Order of two Bloch levels at Γ in an orthorhombic lattice with space group Pna2₁

A particle in the infinite continuum has H = −∇² + V, with

V = 0.6 C₁ + 0.4 C₂ + 0.3 C₃ + 0.5 C₄
C₁ = sin y sin z
C₂ = sin y cos z
C₃ = cos x cos y
C₄ = sin x cos y cos z

The coordinates are the phases bᵢ·r of the cell's reciprocal basis, so ∇² = ∂x² + 1.5∂y² + 0.5∂z², with energies in units of ħ²b₁²/2m. Reciprocal vectors G = (h, j, l) have integer entries, and |G|² = h² + 1.5j² + 0.5l².

At Bloch vector k = (0, 0, 0), sector A is odd under (x, y, z) → (−x + π, y + π, z + π) and (x + π, −y + π, z). Sector B is even under (−x + π, y + π, z + π), and odd under (x + π, −y + π, z). Bound their lowest levels, E_A and E_B, and Δ = E_B − E_A.

Bounds are rounded outwards (lower ones down, upper ones up). Percentages, and bounds on Δ for this V, come from the printed numbers.

Term by term V ≥ −(0.6×1 + 0.4×1 + 0.3×1 + 0.5×1) = −1.8, and subdividing the cell proves V ≥ v = −0.847.

Sector A has symmetrized waves of kinetic energy 1, 1.5, 1.5, …, of which eleven are needed.

function | kinetic energy t | mean square
f₁ = cos x | 1 | 1/2
f₂ = sin x cos z | 1.5 | 1/4
f₃ = cos y | 1.5 | 1/2
f₄ = cos x sin y sin z | 3 | 1/8
f₅ = cos x sin y cos z | 3 | 1/8
f₆ = cos 2x cos y | 5.5 | 1/4
f₇ = sin 2x cos y cos z | 6 | 1/8
f₈ = sin 2y sin z | 6.5 | 1/4
f₉ = sin 2y cos z | 6.5 | 1/4
f₁₀ = cos x cos 2y | 7 | 1/4
f₁₁ = sin x cos 2y cos z | 7.5 | 1/8

C₁f₁ = f₄
C₂f₁ = f₅
C₃f₁ = (1/2) f₃ + (1/2) f₆
C₄f₁ = (1/2) f₇
Vf₁ = 0.15 f₃ + 0.6 f₄ + 0.4 f₅ + 0.15 f₆ + 0.25 f₇
C₁f₃ = (1/2) f₈
C₂f₃ = (1/2) f₉
C₃f₃ = (1/2) f₁ + (1/2) f₁₀
C₄f₃ = (1/2) f₂ + (1/2) f₁₁
Vf₃ = 0.15 f₁ + 0.25 f₂ + 0.3 f₈ + 0.2 f₉ + 0.15 f₁₀ + 0.25 f₁₁

So f₁ has energy θ = 1, and squared couplings (after normalization) w₃ = 0.15² = 0.0225, w₄ = 0.6²/4 = 0.09, w₅ = 0.4²/4 = 0.04, w₆ = 0.15²/2 = 0.01125 and w₇ = 0.25²/4 = 0.015625. Orthogonal to f₁ and f₃, H ≥ t + v ≥ 1.5 − 0.847 = 0.653. So E = 0.613 is a lower bound if the Schur complement of H − E on f₁ and f₃ is nonnegative. Each other function lowers that by at most the product of its couplings over t + v − E, which leaves 1/2 × [[a, b], [b, c]], with
a = 0.387 − 0.13/1.54 − 0.01125/4.04 − 0.015625/4.54 ≥ 0.2963
c = 0.887 − 0.03125/0.04 − 0.065/5.04 − 0.01125/5.54 − 0.015625/6.04 ≥ 0.0882
b = 0.15
As a > 0 and ac ≥ b², E_A ≥ 0.613. From above, f₁ + u f₃ has energy (1 + 0.3 u + 1.5 u²)/(1 + u²), and u = −0.28 gives E_A ≤ 0.959.

Sector B starts at t = 1, 1.5, 1.5, …, of which 14 are needed.

function | t | mean square
g₁ = sin x | 1 | 1/2
g₂ = cos y cos z | 2 | 1/4
g₃ = sin x sin y cos z | 3 | 1/8
g₄ = sin x sin y sin z | 3 | 1/8
g₅ = sin x sin 2z | 3 | 1/4
g₆ = sin x cos 2z | 3 | 1/4
g₇ = sin 2x cos y | 5.5 | 1/4
g₈ = cos 2x cos y cos z | 6 | 1/8
g₉ = sin x cos 2y | 7 | 1/4
g₁₀ = sin 2y sin 2z | 8 | 1/4
g₁₁ = sin x cos 2y sin 2z | 9 | 1/8
g₁₂ = sin x cos 2y cos 2z | 9 | 1/8
g₁₃ = sin 2x sin 2y sin z | 10.5 | 1/8
g₁₄ = cos 2x sin 2y sin 2z | 12 | 1/8

C₁g₁ = g₄
C₂g₁ = g₃
C₃g₁ = (1/2) g₇
C₄g₁ = (1/2) g₂ − (1/2) g₈
Vg₁ = 0.25 g₂ + 0.4 g₃ + 0.6 g₄ + 0.15 g₇ − 0.25 g₈
C₁g₄ = (1/4) g₁ − (1/4) g₆ − (1/4) g₉ + (1/4) g₁₂
C₂g₄ = (1/4) g₅ − (1/4) g₁₁
C₃g₄ = (1/4) g₁₃
C₄g₄ = (1/8) g₁₀ − (1/8) g₁₄
Vg₄ = 0.15 g₁ + 0.1 g₅ − 0.15 g₆ − 0.15 g₉ + 0.0625 g₁₀ − 0.1 g₁₁ + 0.15 g₁₂ + 0.075 g₁₃ − 0.0625 g₁₄

Here θ = 1, and w₂ = 0.25²/2 = 0.03125, w₃ = 0.4²/4 = 0.04, w₄ = 0.6²/4 = 0.09, w₇ = 0.15²/2 = 0.01125 and w₈ = 0.25²/4 = 0.015625. Keeping g₁ and g₄, with E = 0.652 below 1.5 − 0.847:
a = 0.348 − 0.03125/0.501 − 0.04/1.501 − 0.01125/4.001 − 0.015625/4.501 ≥ 0.2526
c = 0.587 − 0.01625/1.501 − 0.01125/5.501 − (1/512)/6.501 − 0.008125/7.501 − (9/6400)/9.001 − (1/1024)/10.501 ≥ 0.5724
b = 0.15
As a > 0 and ac ≥ b², E_B ≥ 0.652. From above, g₁ + u g₄ has energy (1 + 0.3 u + 0.75 u²)/(1 + 0.25 u²), and u = −0.29 gives E_B ≤ 0.956.

So far −0.307 ≤ Δ ≤ 0.343, which leaves the order open. Now let P project on a sector's n functions of least kinetic energy, listed above or not. Ritz's upper bound ignores the rest. Schur's lower bound keeps the couplings to them, but lowers V to −0.847 among them. Aronszajn's lowers W = V + 0.847 ≥ 0 to WP(PWP)⁻¹PW, and also bounds the second level, which Temple's inequality needs.

sector | n | Ritz (upper) | Schur | Aronszajn | Temple | (upper − best lower)/splitting | time
A | 1 | 1.00 | 0.58 | 0.61 | no bound | 3369% | 4 ms
A | 4 | 0.954 | 0.853 | 0.865 | 0.378 | 769% | 3 ms
A | 9 | 0.8964 | 0.8883 | 0.8884 | 0.8070 | 69% | 4 ms
A | 20 | 0.88998 | 0.88956 | 0.88957 | 0.88292 | 3.5% | 5 ms
A | 46 | 0.889633 | 0.889605 | 0.889606 | 0.888900 | 0.23% | 8 ms
A | 103 | 0.88960771 | 0.88960767 | 0.88960767 | 0.88960598 | 0.00035% | 24 ms
B | 1 | 1.00 | 0.65 | 0.65 | no bound | 3024% | 5 ms
B | 3 | 1.00 | 0.79 | 0.83 | −0.74 | 1469% | 5 ms
B | 10 | 0.9074 | 0.8999 | 0.9001 | 0.8315 | 63% | 6 ms
B | 23 | 0.90179 | 0.90110 | 0.90112 | 0.89099 | 5.8% | 7 ms
B | 52 | 0.9011849 | 0.9011823 | 0.9011823 | 0.9011026 | 0.022% | 14 ms
B | 116 | 0.90118250 | 0.90118247 | 0.90118247 | 0.90118145 | 0.00026% | 61 ms

Hence 0.01157476 ≤ Δ ≤ 0.01157483, and A is lower. Among all the levels at this k (uncertified), E_A is band 4 and E_B is band 5.

First-order perturbation theory gives Δ = 0, missing the splitting. Second order gives 1 − 0.0225/0.5 − 0.13/2 − 0.01125/4.5 − 0.015625/5 ≈ 0.88438 for A, which is provably too low, by about 45% of |Δ|. For B it gives 1 − 0.03125/1 − 0.13/2 − 0.01125/4.5 − 0.015625/5 ≈ 0.89813, which is provably too low, by about 26% of |Δ|.

By Hellmann–Feynman, ⟨C⟩ is a level's slope in that term's amplitude. Every term has mean 0 in f₁ and g₁. The means in the converged states are uncertified, and the last column is proved.

term | mean in state A | in state B | Δ without the term
C₁ | −0.14 | −0.14 | [0.0128, 0.0129]
C₂ | −0.09 | −0.10 | [0.0126, 0.0127]
C₃ | −0.27 | −0.02 | [−0.0280, −0.0279]
C₄ | −0.03 | −0.13 | [0.0370, 0.0371]

Removing C₃ reverses the order.